A moment bootstrap for the extended Hubbard model on the honeycomb lattice at n = 1

Spin-½ electrons move on an infinite two-dimensional lattice with sites A and B in each cell. Each cell's bonds, with the far end's cell offset in brackets, are A–B, B–A(1,0), B–A(0,1). Each site has three bonds.

  H = Σ_bonds [−t T_ij + V q_i q_j] + Σ_sites (U/2) q_i²,

with T_ij = Σ_σ (c†_iσ c_jσ + h.c.) and q_i = n_i − 1. Here t = 1, V = 3 and U = 6. There is n = 1 electron per site, and e is the ground-state energy per site. Which families of operators raise the lower bound on e most?

Bounds on e are rounded outwards (lower ones down, upper ones up), and a tiny safety margin can shift even round values. Gaps and percentages come from the rounded bounds.

For any operators O_a, the matrix ⟨O_a† O_b⟩ is positive semidefinite. The expectation values (moments) of a ground state averaged over the symmetries of H, particle–hole included, obey this. So the least energy of all symmetric moments that do, and that have the given density, is a lower bound, which a sum of squares certifies. Sites are named by position, so B10 is site B of cell (1,0). The equation of motion
  [c↑(A11), H] = −[c↑(B01) + c↑(B10) + c↑(B11)] + 6(n↓(A11) − ½) c↑(A11) + 3 [q(B01) + q(B10) + q(B11)] c↑(A11)
suggests which O to try.

Positive density matrices on single bonds, kept throughout, give e ≥ −3.8424. At that optimum the amplitudes g = ⟨c†_i↑ c_j↑⟩ around a site have Σg² = 3 × 0.485² ≈ 0.706, above Pauli's limit ⟨n↑⟩(1 − ⟨n↑⟩) = 0.500 × 0.500 ≈ 0.250. Operators are taken from windows: those of radius 0 to 3, counted in bonds, around the sites A00 B00 A01 hold 3, 8, 17 and 28 sites. Taking as O every c_i and c†_i in the largest window gives −2.9746. That optimum has Σg² = 3 × 0.2647² ≈ 0.210. The site is empty, spin up, spin down or doubly occupied with probabilities 0.462, 0.038, 0.038 and 0.462, for which Cauchy–Schwarz allows 0.038(√0.462 + √0.462)² ≈ 0.070, so no state has these moments. Adding b_iσ = (2n_i,−σ − 1)c_iσ gives −2.5312. With windows of radius 0, 1, 2 and 3 this bound is −3.0001, −2.5639, −2.5389 and −2.5312.

Upper bounds come from trial states. Uncorrelated sites, filled at random so as to minimize just the on-site terms, have energy 0. A Hartree–Fock state (densities that differ by up to 1.86 on equivalent sites) gives e ≤ −1.8231. Separate strips holding 11/12 of the bonds, in matrix-product states of bond dimension 50, give e ≤ −1.7763. A gap is the distance from a lower bound to −1.8231, relative to the energy 1.8231 gained over the uncorrelated sites.

Each round now tries every remaining family and keeps the best. One-site operators fill the window of radius 3, and the others that of radius 2, which has 19 bonds. Here a pair i, j is a bond; l is two bonds from i; S is the spin. Adjoints and all spin components are included. The 4-site ρ is the density matrix of the sites A00 B00 A01 A10. A ground state also has ⟨[H, O]⟩ = 0, which is tried for number-conserving O of low degree whose equation needs no new moments. Each entry is the rise of the rounded lower bound, in percent of the distance 0.7081 from −2.5312 to the upper bound, and 0 stands for anything under 0.05.
family | new moments at first | round 1 | round 2 | round 3 | round 4 | round 5 | round 6
{n_i, n_i², S_i, c†_i c_j} | 125 | 72.6 | 7.1 | kept | kept | kept | kept
{c_i c_i, c_i c_j} | 45 | 0 | 0 | 0 | 0 | 0 | 0
q_i c_j | 62 | 82.0 | 2.6 | 0.7 | kept | kept | kept
S_i c_j | 84 | 16.0 | 0.6 | 0 | 0.4 | kept | kept
c†_i c_j c_j | 62 | 8.2 | 0 | 0 | 0.2 | 0.1 | kept
S_i S_j | 41 | 0 | 0 | 0 | 0 | 0 | 0
q_i q_j | 15 | 0 | 0 | 0 | 0 | 0 | 0
c†_i c_l | 158 | 0 | 0 | 0.1 | 0.3 | 0.1 | 0.1
S_i c_l | 186 | 0.9 | 0 | 0 | 0.1 | 0 | 0
4-site ρ | 105 | 88.4 | kept | kept | kept | kept | kept
⟨[H, O]⟩ = 0 | 0 | no equations | 0 | 0 | 0 | 0 | 0
Most of what q_i c_j offered in round 1 is also supplied by 4-site ρ. Most of what {n_i, n_i², S_i, c†_i c_j} offered in round 1 is also supplied by 4-site ρ.

In the ladder each row adds to those above it. The last columns are some uncertified means at one optimum. Sums and limits use their unrounded values.
added | moments | largest matrix | seconds for this solve alone | lower bound | gap | q_i² | T_ij | q_i q_j | S_i·S_j | Σg² | its Cauchy–Schwarz limit
bonds only | 7 | 4 | <0.1 | −3.8424 | 111% | 0.621 | 1.940 | −0.621 | −0.284 | 0.706 | 0.235
c_i | 16 | 28 | <0.1 | −2.9746 | 63% | 0.924 | 1.059 | −0.924 | −0.057 | 0.210 | 0.070
b_i | 37 | 56 | <0.1 | −2.5312 | 39% | 0.736 | 0.951 | −0.736 | −0.122 | 0.170 | 0.194
4-site ρ | 142 | 56 | 0.1 | −1.9054 | 4.5% | 0.863 | 0.600 | −0.799 | −0.040 | 0.068 | 0.118
{n_i, n_i², S_i, c†_i c_j} | 260 | 95 | 0.4 | −1.8548 | 1.7% | 0.910 | 0.491 | −0.855 | −0.023 | 0.045 | 0.082
q_i c_j | 318 | 95 | 0.5 | −1.8500 | 1.5% | 0.913 | 0.476 | −0.861 | −0.022 | 0.043 | 0.080
S_i c_j | 430 | 132 | 0.9 | −1.8475 | 1.3% | 0.916 | 0.470 | −0.864 | −0.021 | 0.041 | 0.077
c†_i c_j c_j | 552 | 170 | 2 | −1.8465 | 1.3% | 0.915 | 0.469 | −0.864 | −0.021 | 0.041 | 0.078
c†_i c_l | 764 | 170 | 4 | −1.8457 | 1.2% | 0.916 | 0.467 | −0.865 | −0.021 | 0.041 | 0.077
all the others at once | 1342 | 232 | 11 | −1.8448 | 1.2% | 0.918 | 0.460 | −0.869 | −0.020 | 0.040 | 0.075
A spin with three neighbours has Σ_j S_i·S_j ≥ −1.25. In the row 'b_i', a site holds a spin with probability 0.264, which allows −0.330, yet the sum is −0.365. The later rows respect this to 0.01.

From the bound −1.8457 after round 6, leaving out 4-site ρ costs 0.0178; {n_i, n_i², S_i, c†_i c_j} costs 0.0100; c_i costs 0.0083; q_i c_j costs 0.0034; c†_i c_j c_j costs 0.0011; S_i c_j costs 0.0010; b_i costs 0.0009; c†_i c_l costs 0.0008.

The gap 0.0217 of the best bound splits among the terms of H by the difference of their uncertified means:
term | coefficient per site | mean in the bound | in the best trial state | part of the gap
q_i² | 3 | 0.9183 | 0.9330 | 0.044
T_ij | −1.5 | 0.4605 | 0.4179 | 0.064
q_i q_j | 4.5 | −0.8687 | −0.8879 | −0.086

Result: −1.8448 ≤ e ≤ −1.8231, a gap of 1.2%.